BC₃²²⁺ as a centred triangle: a lower bound from the local energy of a combination of Slater functions

An electron moves around these fixed nuclei, with positions (x, y, z) in bohr:
  1: charge 5 at (0, 0, 0)
  2: charge 6 at (0.24, 0, 0)
  3: charge 6 at (−0.12, 0.208, 0)
  4: charge 6 at (−0.12, −0.208, 0)
E is the ground-state energy. In atomic units, without the constant repulsion between the nuclei, H = −∇²/2 + V, where V is the sum over the nuclei of −(charge)/(distance from the nucleus). Write Δ for ∇².
A variational calculation with many Gaussians gives E ≈ −82.46 (computed). The task is to prove a lower bound without a basis set.

Terms that are alike share a coefficient, and are written as sums:
  Σ is over all the nuclei
  Σ_A is over nucleus 1
  Σ_B is over nuclei 2, 3 and 4
  Σ_K is over the pairs (1, 2), (1, 3) and (1, 4), 0.24 apart
Inside a sum, a is the electron's distance from the first nucleus and b from the second. So |∇a| = 1 and Δa = 2/a, and c = ∇a·∇b is the cosine of the angle between the directions to the two nuclei. Also r² = x² + y² + z².

For a positive function P, which may have cusps but no kink across a surface, the local energy of φ = P is
  W = Hφ/φ = V − ΔP/(2P).
For any state ψ, integration by parts gives ⟨ψ|H − W|ψ⟩ = ∫|∇ψ − ψ∇φ/φ|²/2 ≥ 0, so E ≥ inf W (Barta's inequality). If P is a linear combination of fixed functions, W ≥ a given bound is one linear constraint on the coefficients for each point, so the best bound comes from linear programs, and needs no integrals. Only a few constraints are active. Adding a multiple of f to P changes W at the rate ((V − W)f − Δf/2)/P. The sum of these rates, weighted by the active constraints' Lagrange multipliers, is the rate at which the best bound starts to change, so it gives the coefficient's sign. The exception is an f that outgrows P far away, as a negative coefficient would then make P negative. Limits are for ε → 0⁺. Where W diverges, the constraint is that its leading coefficient is not negative, and the rates are those of that coefficient. The rates use the printed coefficients. Multipliers and optimized values are only computed. The multipliers add up to 1, apart from those where W diverges, and negligible ones are left out. “Proved” means that P > 0 and W ≥ the bound were verified for all configurations by interval arithmetic on boxes, with 1/r as a coordinate far away, and with each pole bounded through its coefficient. Proved bounds are rounded down, and the gaps and their percentages come from the bounds and E as printed.

Far away, W tends to −k²/2 if P falls off as exp(−kr), so the bound can only approach E if k ≤ √(−2E) ≈ 12.8. Start with equal orbitals on all the nuclei, P = Σ(exp(−12a)). At a nucleus, W has a pole with coefficient 12/P minus the charge. For one nucleus of each kind:
  nucleus 1: P ≈ 1.168, coefficient 5.274
  nucleus 2: P ≈ 1.070, coefficient 5.215
No pole is negative, and E ≥ −111 is proved, which leaves a gap of 29 to the computed E. W is lowest at (0.08, 0.14, 0), 0.16 from nucleus 1, which is constraint (1).

Each new term comes from a scan of simple ones, with exponents and constants sized from the variational calculation. Every candidate in turn is added, with all the coefficients roughly optimized, and is set aside if that fails or makes them very large. One of the rest is picked by how close its bound comes to the computed E, with a penalty for a long formula. The other candidates shown are sampled afterwards, favouring those that gain, but leaving out any that beat it or nearly tie. Pairs of the candidates shown are tried too, though some may be skipped. A pair is kept only if it looks clearly better than those tried that include the term picked and have no tiny coefficient. The search also tries dropping a term that it added earlier. These tries are reported only when they are adopted.

Round 1. About 50 candidates are tried for a term βf, including these:
  f = Σ_K((a − b)² exp(−6a − 6b)), Δf = Σ_K((4(a − b)/a − 12(a − b)²/a − 4(a − b)/b − 12(a − b)²/b + 4(1 − c) + 72(1 + c)(a − b)²) exp(−6a − 6b)).
  f = exp(−12√(0.03 + r²)), Δf = (144r²/(0.03 + r²) + 12r²/((0.03 + r²)√(0.03 + r²)) − 36/√(0.03 + r²)) exp(−12√(0.03 + r²)).
  f = Σ_K(exp(−6a − 12b)), Δf = Σ_K((−12/a − 24/b + 180 + 144c) exp(−6a − 12b)).
  f = Σ_K(ab exp(−10a − 10b)), Δf = Σ_K((2a/b + 2b/a − 20a(2 + c) − 20b(2 + c) + 2c + 200ab(1 + c)) exp(−10a − 10b)).
With all the coefficients optimized again:
  f | rate at (1) | best β | bound
  Σ_K((a − b)² exp(−6a − 6b)) | −0.83 | −7.3 | −103.9
  exp(−12√(0.03 + r²)) | 7.3 | 5.7 | −97.3
  Σ_K(exp(−6a − 12b)) | −1.3 | no gain (meaning under about 1% of what is left to gain)
  Σ_K(ab exp(−10a − 10b)) | 0.33 | 38 | −100.3
Keep exp(−12√(0.03 + r²)), so that P = Σ(exp(−12a)) + β exp(−12√(0.03 + r²)).
With β = 6, E ≥ −97.4 is proved, which leaves a gap of 15.
At the optimum, the active constraint is:
  (1) (0.148, 0, 0), 0.092 from nucleus 2: multiplier 1

Round 2. About 50 candidates are tried for a term γf, including these:
  f = Σ_A(a² exp(−40a)), Δf = Σ_A((6 − 240a + 1600a²) exp(−40a)).
  f = Σ_K((b − a) exp(−12b)), Δf = Σ_K((−2/a + 2/b − 48 + 24a/b − 144a + 144b + 24c) exp(−12b)).
  f = Σ_A(exp(−20a)), Δf = Σ_A((400 − 40/a) exp(−20a)).
  f = r² exp(−12√(0.03 + r²)), Δf = (6 + 144r⁴/(0.03 + r²) + 12r⁴/((0.03 + r²)√(0.03 + r²)) − 84r²/√(0.03 + r²)) exp(−12√(0.03 + r²)). It outgrows P far away, so γ ≥ 0.
With all the coefficients optimized again:
  f | rate at (1) | best γ | bound
  Σ_A(a² exp(−40a)) | −0.010 | −290 | −94.2
  Σ_K((b − a) exp(−12b)) | 6.4 | 1.7 | −91.0
  Σ_A(exp(−20a)) | −5.7 | −0.24 | −96.0
  r² exp(−12√(0.03 + r²)) | −0.048 | no gain
Keep Σ_K((b − a) exp(−12b)), so that P = Σ(exp(−12a)) + β exp(−12√(0.03 + r²)) + γ Σ_K((b − a) exp(−12b)).
With γ = 1.7 and β = 7, E ≥ −91.3 is proved, which leaves a gap of 8.8.

Round 3. So far k = 12. Try other values in P = Σ(exp(−ka)) + β exp(−k√(0.03 + r²)) + γ Σ_K((b − a) exp(−kb)), optimizing the coefficients for each:
  k = 9.2: −92.4
  k = 10: −89.0
  k = 11: −87.9
  k = 12: −91.0
Keep k = 11, so that P = Σ(exp(−11a)) + β exp(−11√(0.03 + r²)) + γ Σ_K((b − a) exp(−11b)).
With γ = 1.6 and β = 3.8, E ≥ −87.9 is proved, which leaves a gap of 5.4.

Round 4. About 45 candidates are tried for a term δf, including these:
  f = Σ_K(exp(−8.8a − 2.2b)), Δf = Σ_K((−17.6/a − 4.4/b + 4.84(17 + 8c)) exp(−8.8a − 2.2b)).
  f = Σ_A(a³ exp(−11a)), Δf = Σ_A((12a − 88a² + 121a³) exp(−11a)). It outgrows P far away, so δ ≥ 0.
  f = z² exp(−11√(0.03 + r²))/(0.03 + r²), Δf = (2/(0.03 + r²) − 77z²/((0.03 + r²)√(0.03 + r²)) − 14z²/(0.03 + r²)² + 121r²z²/(0.03 + r²)² + 55r²z²/((0.03 + r²)²√(0.03 + r²)) + 8r²z²/(0.03 + r²)³) exp(−11√(0.03 + r²)).
  f = Σ_A(exp(−11a)), Δf = Σ_A((121 − 22/a) exp(−11a)).
  f = Σ_K((a − b)² exp(−5.5a − 5.5b)), Δf = Σ_K((4(a − b)/a − 11(a − b)²/a − 4(a − b)/b − 11(a − b)²/b + 4(1 − c) + 60.5(1 + c)(a − b)²) exp(−5.5a − 5.5b)).
  f = Σ_A(a exp(−20a)), Δf = Σ_A((2/a − 80 + 400a) exp(−20a)).
With all the coefficients optimized again:
  f | best δ | bound
  Σ_K(exp(−8.8a − 2.2b)) | −0.21 | −86.7
  Σ_A(a³ exp(−11a)) | no gain
  z² exp(−11√(0.03 + r²))/(0.03 + r²) | −0.89 | −86.7
  Σ_A(exp(−11a)) | −0.27 | −86.8
  Σ_K((a − b)² exp(−5.5a − 5.5b)) | −4.8 | −86.2
  Σ_A(a exp(−20a)) | −5.5 | −86.5
Keep Σ_K((a − b)² exp(−5.5a − 5.5b)), so that P = Σ(exp(−11a)) + β exp(−11√(0.03 + r²)) + γ Σ_K((b − a) exp(−11b)) + δ Σ_K((a − b)² exp(−5.5a − 5.5b)).
With δ = −5, γ = 1.36 and β = 3.6, E ≥ −86.3 is proved, which leaves a gap of 3.8.

Round 5. About 45 candidates are tried for a term ηf, including these:
  f = Σ_K(exp(−8.8a − 2.2b)).
  f = Σ_K(b² exp(−11a)), Δf = Σ_K((6 − 22b²/a + 121b² − 44bc) exp(−11a)). It outgrows P far away, so on its own it needs η ≥ 0.
  f = exp(−11√(0.1 + r²)), Δf = (121r²/(0.1 + r²) + 11r²/((0.1 + r²)√(0.1 + r²)) − 33/√(0.1 + r²)) exp(−11√(0.1 + r²)).
  f = Σ_A(a exp(−11a)), Δf = Σ_A((2/a − 44 + 121a) exp(−11a)). It outgrows P far away, so on its own it needs η ≥ 0.
  f = Σ_K(exp(−11a − 5.5b)), Δf = Σ_K((−22/a − 11/b + 151.25 + 121c) exp(−11a − 5.5b)).
With all the coefficients optimized again:
  f | best η | bound
  Σ_K(exp(−8.8a − 2.2b)) | 0.41 | −85.7
  Σ_K(b² exp(−11a)) | 2.2 | −85.0
  exp(−11√(0.1 + r²)) | 5.1 | −85.1
  Σ_A(a exp(−11a)) | no gain
  Σ_K(exp(−11a − 5.5b)) | −0.31 | −86.0
Some of their pairs, including the one that looked best, as ηf + ζg:
  f | g | best η, ζ | bound
  Σ_K(b² exp(−11a)) | Σ_K(exp(−11a − 5.5b)) | 2.5, −0.099 | −84.9
  Σ_K(exp(−8.8a − 2.2b)) | Σ_K(b² exp(−11a)) | 0.018, 2.2 | −85.0
  Σ_K(exp(−8.8a − 2.2b)) | Σ_K(exp(−11a − 5.5b)) | 0.89, −1.0 | −83.8
  Σ_K(b² exp(−11a)) | Σ_A(a exp(−11a)) | 2.3, 0.15 | −85.0
Keep Σ_K(exp(−8.8a − 2.2b)) and Σ_K(exp(−11a − 5.5b)), so that P = Σ(exp(−11a)) + β exp(−11√(0.03 + r²)) + γ Σ_K((b − a) exp(−11b)) + δ Σ_K((a − b)² exp(−5.5a − 5.5b)) + η Σ_K(exp(−8.8a − 2.2b)) + ζ Σ_K(exp(−11a − 5.5b)).
With ζ = −1, η = 0.9, δ = −14, γ = 0.9 and β = −0.06, E ≥ −83.82 is proved, which leaves a gap of 1.4.
At the optimum, the active constraints are:
  (1) (0.1, 0.17, 0), 0.20 from nucleus 1: multiplier 0.57
  (2) (0.036, 0.06, 0), 0.070 from nucleus 1: multiplier 0.24
  (3) (0.22, 0.05, 0), 0.054 from nucleus 2: multiplier 0.18
  (4) (0.06, 0, 0), 0.060 from nucleus 1: multiplier 0.01

Round 6. The term exp(−11√(0.03 + r²)) now adds little, as the others alone can reach −83.78.
Drop it, so that P = Σ(exp(−11a)) + γ Σ_K((b − a) exp(−11b)) + δ Σ_K((a − b)² exp(−5.5a − 5.5b)) + η Σ_K(exp(−8.8a − 2.2b)) + ζ Σ_K(exp(−11a − 5.5b)).
With ζ = −1, η = 0.89, δ = −13.7 and γ = 0.91, E ≥ −83.83 is proved, which leaves a gap of 1.4.
At the optimum, the active constraints are:
  (1) (0.1, 0.17, 0), 0.20 from nucleus 1: multiplier 0.57
  (2) (0.036, 0.06, 0), 0.070 from nucleus 1: multiplier 0.24
  (3) (0.22, 0.05, 0), 0.054 from nucleus 2: multiplier 0.18
  (4) (0.06, 0, 0), 0.060 from nucleus 1: multiplier 0.01

Round 7. About 40 candidates are tried for a term βf, including these:
  f = Σ_B(a exp(−40a)), Δf = Σ_B((2/a − 160 + 1600a) exp(−40a)).
  f = Σ_K((a² − b²) exp(−40a)), Δf = Σ_K((−240a + 80b²/a + 1600a² − 1600b² + 160bc) exp(−40a)).
  f = Σ_A(exp(−40a)), Δf = Σ_A((1600 − 80/a) exp(−40a)).
  f = Σ_A(a³ exp(−11a)). It outgrows P far away, so β ≥ 0.
  f = Σ_K((a + b)² exp(−5.5a − 5.5b)), Δf = Σ_K((4(a + b)/a − 11(a + b)²/a + 4(a + b)/b − 11(a + b)²/b + 4(1 + c) − 44(1 + c)(a + b) + 60.5(1 + c)(a + b)²) exp(−5.5a − 5.5b)). It outgrows P far away, so β ≥ 0.
  f = Σ_K(ab exp(−10a − 10b)).
  f = z² exp(−11√(0.1 + r²))/(0.1 + r²), Δf = (2/(0.1 + r²) − 77z²/((0.1 + r²)√(0.1 + r²)) − 14z²/(0.1 + r²)² + 121r²z²/(0.1 + r²)² + 55r²z²/((0.1 + r²)²√(0.1 + r²)) + 8r²z²/(0.1 + r²)³) exp(−11√(0.1 + r²)).
With all the coefficients optimized again:
  f | rates at (1), (2), (3), (4) | weighted sum | best β | bound
  Σ_B(a exp(−40a)) | −0.065, −0.044, 2.7, −0.065 | 0.44 | 0.066 | −83.76
  Σ_K((a² − b²) exp(−40a)) | 0.087, 3.1, 0.025, 3.2 | 0.83 | 0.071 | −83.73
  Σ_A(exp(−40a)) | −0.50, −18, −0.14, −18 | −4.8 | −0.012 | −83.73
  Σ_A(a³ exp(−11a)) | −0.0020, −0.12, −0.10, −0.11 | −0.049 | no gain
  Σ_K((a + b)² exp(−5.5a − 5.5b)) | 1.1, −3.2, −5.5, −4.0 | −1.2 | no gain
  Σ_K(ab exp(−10a − 10b)) | 0.0681, −0.0267, −0.174, −0.104 | 0.000049 | no gain
  z² exp(−11√(0.1 + r²))/(0.1 + r²) | −0.26, −0.28, −0.16, −0.27 | −0.25 | −1.0 | −83.54
Keep z² exp(−11√(0.1 + r²))/(0.1 + r²), so that P = Σ(exp(−11a)) + γ Σ_K((b − a) exp(−11b)) + δ Σ_K((a − b)² exp(−5.5a − 5.5b)) + η Σ_K(exp(−8.8a − 2.2b)) + ζ Σ_K(exp(−11a − 5.5b)) + βz² exp(−11√(0.1 + r²))/(0.1 + r²).
With β = −1, ζ = −1.01, η = 0.89, δ = −13.6 and γ = 0.92, E ≥ −83.56 is proved, which leaves a gap of 1.1.

So far, P = Σ(exp(−11a)) + 0.92 Σ_K((b − a) exp(−11b)) − 13.6 Σ_K((a − b)² exp(−5.5a − 5.5b)) + 0.89 Σ_K(exp(−8.8a − 2.2b)) − 1.01 Σ_K(exp(−11a − 5.5b)) − z² exp(−11√(0.1 + r²))/(0.1 + r²)
gives E ≥ −83.56. The gap is 1.3% of the binding energy, −E.

The search went further. Those steps are left out, as each gained little or was not proved, but they did lead to a better bound. The best one proved is E ≥ −83.49, which leaves a gap of 1.0, and comes from
  P = Σ(exp(−11a)) + 0.94 Σ_K((b − a) exp(−11b)) − 13.3 Σ_K((a − b)² exp(−5.5a − 5.5b)) + 0.89 Σ_K(exp(−8.8a − 2.2b)) − 1.06 Σ_K(exp(−11a − 5.5b)) − 1.1z² exp(−11√(0.1 + r²))/(0.1 + r²) + 10 Σ_A(a² exp(−40a)).